Temple's bound with a proved gap for a 16-site piece of the square lattice in the Hubbard model

The sites, with one orbital each, lie on a square grid:

     1   2
 3   4   5   6
 7       8   9  10
11  12  13  14  15
            16

The 20 nearest-neighbour bonds are 1–2, 3–4–5–6, 8–9–10, 11–12–13–14–15, 1–4, 2–5, 3–7, 5–8, 6–9, 7–11, 8–13, 9–14, 10–15 and 14–16. The Hamiltonian is H = −t Σ hᵢⱼ + U Σ nᵢ↑nᵢ↓, where hᵢⱼ = Σσ (c†ᵢσ cⱼσ + h.c.) hops along a bond. Here t = 1 and U = 4, so energies are in units of t.

With four electrons and total spin 0, this finite lattice model has 5,440 multiplets, with energies E₀ ≤ E₁ ≤ …. We bound E₀ from both sides, using only products of the Hamiltonian with vectors.

Bounds are rounded outwards: lower ones (including Temple's ρ) down, and upper ones (the mean energies) up. Differences and percentages come from the printed numbers.

Temple's inequality says that a state with mean energy m and variance σ² gives E₀ ≥ m − σ²/(ρ − m), provided that m < ρ ≤ E₁. It follows from ⟨(H − E₀)(H − ρ)⟩ ≥ 0. A Ritz value for E₁ is an upper bound, so it can't serve as ρ. But the repulsion is positive, so no level Eⱼ falls as U grows, and at U = 0 all are known. The one-electron levels are ±2.8792, ±2.2355, ±1.7529, ±1.3327, ±1.0957, ±0.6915, ±0.4300 and 0 (twice). Listing their occupations from the lowest up, the free singlets begin:

level | occupations | energy
E₀ | 22 | −10.2294
E₁ | 211 | −9.7468
E₂ | 2101 | −9.3266
E₃ | 202 | −9.2642
E₄ | 121 | −9.1031
E₅ | 21001 | −9.0896

The free E₁ gives ρ = −9.747, but at U = 4 the best trial state has m = −9.384254, which is above it. So start from E₃ ≥ −9.265 and raise U in steps, with the start and the steps planned from the numerical low spectrum up to the final U. Eⱼ ≥ x means that at most j levels lie below x, so finding i of them in a window under x leaves at most j − i below the window, there and at all larger U. Residuals verify each value to 10⁻⁴ (0.06 s in all, without the planning).

U | known | eigenvalues found below that | conclusion
0.15 | E₃ ≥ −9.265 | −9.275904 | E₂ ≥ −9.277
2.7 | E₂ ≥ −9.277 | −9.2870 | E₁ ≥ −9.288

So ρ = −9.288 is valid at U = 4, whereas such a chain from E₂ is estimated to end near −9.34. The trial states are Lanczos vectors grown from the free ground singlet, which has Σ⟨nᵢ↑nᵢ↓⟩ = 0.01953 + 0.01970 + 0.00556 + 0.05877 + 0.08068 + 0.00704 + 0.00036 + 0.02135 + 0.05222 + 0.00773 + 0.00002 + 0.00045 + 0.01608 + 0.06710 + 0.01022 + 0.00164 = 0.36845, and so m ≈ −10.2294 + 4×0.36845. The tridiagonal matrix begins with −8.76, −0.07, 1.92, 4.78, 1.06 on its diagonal and 2.16, 3.38, 6.83, 5.28 beside it. Lehmann's bound is Temple's for the vector of the same Krylov space that makes it highest. Widths are shares of the 0.629 that m gains in all.

Lanczos steps | m ≥ E₀ | σ² | ρ − m | Temple | width | Lehmann | width
0 | −8.755 | 4.66 | −0.533 | no bound | – | no bound | –
1 | −9.262 | 0.598 | −0.026 | no bound | – | no bound | –
2 | −9.3215 | 0.270 | 0.0335 | −17.4 | 1284% | −15.6 | 998%
3 | −9.3496 | 0.0815 | 0.0616 | −10.68 | 212% | −10.31 | 153%
4 | −9.360 | 0.0478 | 0.072 | −10.03 | 107% | −9.73 | 59%
6 | −9.370 | 0.0190 | 0.082 | −9.61 | 38% | −9.463 | 15%
8 | −9.3767 | 0.0107 | 0.0887 | −9.50 | 20% | −9.415 | 6.1%
10 | −9.379 | 0.00574 | 0.091 | −9.443 | 10% | −9.398 | 3.0%
12 | −9.3817 | 0.00525 | 0.0937 | −9.438 | 9.0% | −9.3916 | 1.6%
15 | −9.3838 | 0.00169 | 0.0958 | −9.402 | 2.9% | −9.3878 | 0.64%
20 | −9.384246 | 0.000037 | 0.096246 | −9.38464 | 0.063% | −9.38445 | 0.032%
25 | −9.384254 | 0.00000078 | 0.096254 | −9.384263 | 0.0014% | −9.384259 | 0.00079%

Taking E₀ ≈ −9.384254, after eight steps the upper bound is off by 0.0076 and Temple's by 0.12. The inequality allows the admixed states to sit at ρ, 0.0963 above E₀, while their typical excitation energy σ²/(m − E₀) is 0.0107/0.0076 ≈ 1.4. The numerical E₁ ≈ −9.158 in place of ρ would narrow Temple's last bracket by a factor of 2.35. Temple's last bound is −9.384263, and Lehmann's best gives −9.384259 ≤ E₀ ≤ −9.384254. This singlet is nondegenerate, with the next at least 0.096254 higher.